Casimir bounds for spins 1/2 on a triangular bipyramid

All 5 sites have spin s = 1/2. H = Σ J Sᵢ·Sⱼ over 9 bonds:
J = 4 on 1–4, 1–5, 2–4, 2–5, 3–4, 3–5
J = 3 on 1–2, 1–3, 2–3
Bound E₀, the lowest of its 32 energies, by splitting H into solvable pieces.

Bounds are rounded outwards (lower ones down, upper ones up). Gaps come from the printed bounds.

If H is a sum of pieces, E₀ is at least the sum of their lowest eigenvalues. S(A) sums the spins on the sites A, so S(A)² = Σ s(s+1) + 2Σ Sᵢ·Sⱼ. Two such spins of sizes a and b, coupled to c (written a ⊗ b → c), have S(A)·S(B) = [c(c+1) − a(a+1) − b(b+1)]/2. Images are under the 12 symmetries generated by (2 3), (4 5) and (1 2).

Minimizing each bond, E₀ ≥ −3×3×(1/2)×(1/2 + 1) − 6×4×(1/2)×(1/2 + 1) = −24.75. That would need S₁·S(2,3,4,5) = −4×0.75 = −3, below its minimum −1.5.

A star is a site with some of its neighbours. A linear program shares the couplings among stars:
  1.5 S₁·S(2,3,4,5) ≥ −1.5×(1/2)×(2 + 1) = −2.25; likewise S₂·S(1,3,4,5) and S₃·S(1,2,4,5)
  2.5 S₄·S(1,2,3) ≥ −2.5×(1/2)×(3/2 + 1) = −3.125; likewise S₅·S(1,2,3)
Pairs in several pieces get their full J: 2×1.5 = 3 on 1–2; 2.5 + 1.5 = 4 on 1–4 (and pairs equivalent by symmetry). So E₀ ≥ −3×2.25 − 2×3.125 = −13. No weights do better: ⟨Sᵢ·Sⱼ⟩ = −1/3 on 1–2, 1–3, 2–3; −5/12 on 1–4, 1–5, 2–4, 2–5, 3–4, 3–5 obeys all such inequalities at this energy. But it makes S(1,2,3,4)² = 3 + 2×(−3×1/3 − 3×5/12) = −1.5, below its minimum 0.

Adding triangles and tetrahedra:
  S₄·S(1,2,3) ≥ −(1/2)×(3/2 + 1) = −1.25; likewise S₅·S(1,2,3)
  0.75 S(1,2,4)² ≥ 0.75×(1/2)×(3/2) = 0.5625; likewise S(1,2,5)², S(1,3,4)², S(1,3,5)², S(2,3,4)² and S(2,3,5)²
Pairs in several pieces get their full J: 2×1.5 = 3 on 1–2; 2×1.5 + 1 = 4 on 1–4 (and pairs equivalent by symmetry). Subtract the squares' s(s+1) terms, 13.5×0.75 = 10.125. So E₀ ≥ −2×1.25 + 6×0.5625 − 10.125 = −9.25. Bicliques such as S(1,2)·S(3,4,5) gain nothing.

S(A)², S(B)² and S(A)·S(B) commute, so mixed pieces are solvable too, bonded or not:
  (4/3) S(1,2)·S(3,4,5) + (1/6) S(1,2)² + (2/3) S(3,4,5)² is least at 1 ⊗ 3/2 → 1/2: (4/3)×(−5/2) + (1/6)×2 + (2/3)×(15/4) = −1/2 [3 images]
  −4 S₄·S₅ ≥ −4×(1/2)×(1/2) = −1
Pairs in several pieces get their full J: 2×4/3 + 1/3 = 3 on 1–2; 3×4/3 = 4 on 1–4; 3×4/3 − 4 = 0 on 4–5 (and pairs equivalent by symmetry). Subtract the squares' s(s+1) terms, 7×(3/4) = 21/4. So E₀ ≥ −3×1/2 − 1 − 21/4 = −31/4.

Any state's mean energy bounds E₀ from above. A collinear state with 4, 5 down frustrates 1–2, 1–3, 2–3 and gives −6×1 + 3×0.75 = −3.75. In a coupled state Sᵢ acts as gᵢS(A) (projection theorem), with g = 1 at first. Joining A to B adds the energy K times the product S(A)·S(B), where K = Σ J gᵢgⱼ over the bonds between them:
  Align S(1,2,3) to 3/2: g = 1/3, inner bonds 3×3×0.25 = 2.25.
  Align S(4,5) to 1: g = 1/2.
  S(1,2,3) with S(4,5), 3/2 ⊗ 1 → 1/2: product (0.75 − 3.75 − 2)/2 = −2.5, K = 6×4×(1/3)×(1/2) = 4, energy −10.
So E₀ ≤ 2.25 − 10 = −7.75, with S = 1/2.

method | certified E₀ | relative gap to −7.7500
9 bonds | ≥ −24.7500 | 219%
+ 41 stars | ≥ −13.0000 | 68%
+ 9 triangles and tetrahedra | ≥ −9.2500 | 19%
+ 13 bicliques | ≥ −9.2500 | 19%
4 pieces as above | ≥ −7.7500 | 0
SDP, ⟨O†O⟩ ≥ 0 for O linear in the spins (3 moments, <0.1 s) | ≥ −11.3751 | 47%
SDP, O quadratic (6 moments, <0.1 s) | ≥ −7.9093 | 2.1%
collinear | ≤ −3.7500 | 52%
coupled | ≤ −7.7500 | 0

The bounds meet: E₀ = −7.75 exactly, and the coupled state minimizes every piece of the last split at once.